Bounds on the magnetization curve of the spin-1/2 Heisenberg antiferromagnet on a bond-depleted triangular lattice, J = (1, 1, 1)

Spins 1/2 sit on an infinite triangular lattice with 4/9 of its bonds removed. Its 2D cell has three sites (A, B1, B2), and B1(1,0) is B1 shifted by (1,0) cells. Each cell's five bonds form three symmetry classes:
class 1, J₁ = 1: A–B1, A–B2 (making three-site paths)
class 2, J₂ = 1: A–B1(1,0), A–B2(0,−1) (making three-site paths)
class 3, J₃ = 1: B1–B2 (making dimers)
H = Σ J Sᵢ·Sⱼ − h Σ Sᶻᵢ counts each bond once, with ħ = 1. Bound the ground-state energy per site e at every h ≥ 0, and the field h* at which all spins become polarized.

Decimal bounds and ranges are rounded outwards (lower ends down, upper ends up). Gaps and the trial energy's size come from the rounded bounds.

Let c₁, c₂, c₃ be the mean of ⟨S·S⟩ over each class, and m that of ⟨Sᶻ⟩, which by site letter is m = (1/3)m(A) + (2/3)m(B). Then e = (2/3)c₁ + (2/3)c₂ + (1/3)c₃ − hm. A piece with total spin T has Tᶻ ≤ T, so any rising line under its levels, plotted against T, is an operator inequality in Tᶻ. Averaged over the piece's symmetry copies, it holds for these means in any state. S₁, S₂, … are a piece's spins as listed, and a sum of spins shares its letter with its quantum number.

The bond A–B1 has levels −3/4, 1/4 at T = 0, 1, so c₁ ≥ max[−3/4, m(A) + m(B) − 3/4].
The bond A–B1(1,0) likewise gives c₂ ≥ max[−3/4, m(A) + m(B) − 3/4].
The bond B1–B2 likewise gives c₃ ≥ max[−3/4, 2m(B) − 3/4].
(a) On the 5-site piece {A, B1(1,0), B2(0,−1), B1, B2}, K = S₄+S₅, L = S₂+S₃+K and T = S₁+L give 2S₁·L + S₄·S₅ = T(T+1) − L(L+1) + (1/2)K(K+1) − 3/2. Its lowest level for each T is −11/4, −11/4, 9/4 at T = 1/2, 3/2, 5/2, and Tᶻ averages to m(A) + 4m(B). So
  4c₁ + 4c₂ + c₃ ≥ max[−11/4, 5m(A) + 20m(B) − 41/4].
(b) On the triangle {A, B1, B2}, T = S₁+S₂+S₃ gives S₁·S₂ + S₁·S₃ + S₂·S₃ = (1/2)T(T+1) − 9/8. Its lowest level for each T is −3/4, 3/4 at T = 1/2, 3/2, and Tᶻ averages to m(A) + 2m(B). So
  2c₁ + c₃ ≥ max[−3/4, (3/2)m(A) + 3m(B) − 3/2].
(c) On the two-arm star {A, B1(1,0), B2(0,−1)}, K = S₂+S₃ and T = S₁+K give S₁·K = (1/2)T(T+1) − (1/2)K(K+1) − 3/8. Its lowest level for each T is −1, 1/2 at T = 1/2, 3/2, and Tᶻ averages to m(A) + 2m(B). So
  2c₂ ≥ max[−1, (3/2)m(A) + 3m(B) − 7/4].

Minimizing e under these, with c₁ ≤ 1/4, c₂ ≤ 1/4, c₃ ≤ 1/4, |m(A)| ≤ 1/2 and |m(B)| ≤ 1/2, gives a broken line:
h | optimal c₁, c₂, c₃ | optimal m(A), m(B) | e ≥
0 to 2/3 | 0, −1/2, −3/4 | 1/4, 0 | −7/12 − (1/12)h
2/3 to 7/6 | −1/6, −5/12, −5/12 | 1/6, 1/6 | −19/36 − (1/6)h
7/6 to 3 | −9/44, −19/44, −9/44 | 1/22, 3/11 | −65/132 − (13/66)h
above 3 | 1/4, 1/4, 1/4 | 1/2, 1/2 | 5/12 − (1/2)h
As e is concave in h, and its slope is at least −1/2, only the corners need proof, each by a positive combination of the inequalities:
  h = 0: e = (1/6)c₃ + (1/6)(4c₁ + 4c₂ + c₃) ≥ −1/8 − 11/24 = −7/12
  h = 2/3: e = (2/9)(c₂ − m(A) − m(B)) + (1/9)(c₃ − 2m(B)) + (1/9)(4c₁ + 4c₂ + c₃) + (1/9)(2c₁ + c₃) ≥ −1/6 − 1/12 − 11/36 − 1/12 = −23/36
  h = 7/6: e = (2/9)(c₂ − m(A) − m(B)) + (1/9)(c₃ − 2m(B)) + (1/9)(4c₁ + 4c₂ + c₃) + (1/18)(4c₁ + 2c₃ − 3m(A) − 6m(B)) ≥ −1/6 − 1/12 − 11/36 − 1/6 = −13/18
  h = 3: e = (1/6)(4c₁ + 2c₃ − 3m(A) − 6m(B)) + (1/6)(4c₂ − 3m(A) − 6m(B)) ≥ −1/2 − 7/12 = −13/12

Trial states give upper bounds. In the cone state the spins have azimuth 0° at A, 120° at B1, 240° at B2, advancing by 60° and 60° per cell along the axes, and one polar angle θ. So e ≤ −(7/24) sin²θ + (5/12) cos²θ − (1/2)h cos θ, which is least at cos θ = (6/17)h, up to 1.
State 1 has A down and the rest up: c₁ = −1/4, c₂ = −1/4, c₃ = 1/4 and m = 1/6, so e ≤ −1/4 − (1/6)h.
State 2 has all spins up: c₁ = 1/4, c₂ = 1/4, c₃ = 1/4 and m = 1/2, so e ≤ 5/12 − (1/2)h.

The pieces are added one at a time below. Gaps are relative to 0.291, the size of the trial energy at h = 0. The last column is what the inequalities allow once e is at most the trial energy, before that is rounded.
h | e ≥ from bonds | with (a) | with (b) | with (c) | e ≤ | gap | m over its saturated value
0 | −1.250 | −0.584 | −0.584 | −0.584 | −0.291 (cone) | 101% | ≤ 0.53
0.5 | −1.250 | −0.667 | −0.625 | −0.625 | −0.333 (state 1) | 100% | ≤ 0.60
1 | −1.250 | −0.750 | −0.695 | −0.695 | −0.416 (state 1) | 96% | ≤ 0.67
1.5 | −1.250 | −0.849 | −0.800 | −0.788 | −0.500 (state 1) | 99% | ≤ 0.78
2 | −1.250 | −0.978 | −0.917 | −0.887 | −0.644 (cone) | 84% | 0.06 to 0.88
2.5 | −1.334 | −1.107 | −1.034 | −0.985 | −0.843 (cone) | 49% | 0.22 to 0.97

Above h = 3 the lower bound equals the polarized state's energy, so h* ≤ 3. The cone is lower than that state up to h = 17/6. Small tilts εu, with u = 2, −1, −1 on A, B1, B2, do better. As Σ(uᵢ − uⱼ)² is 18, 18 and 0 by class, they change a cell's energy by ε²/2 times hΣSᵢuᵢ² − ΣJSᵢSⱼ(uᵢ − uⱼ)² = 3h − 9, which is negative for h < 3. So h* = 3 exactly.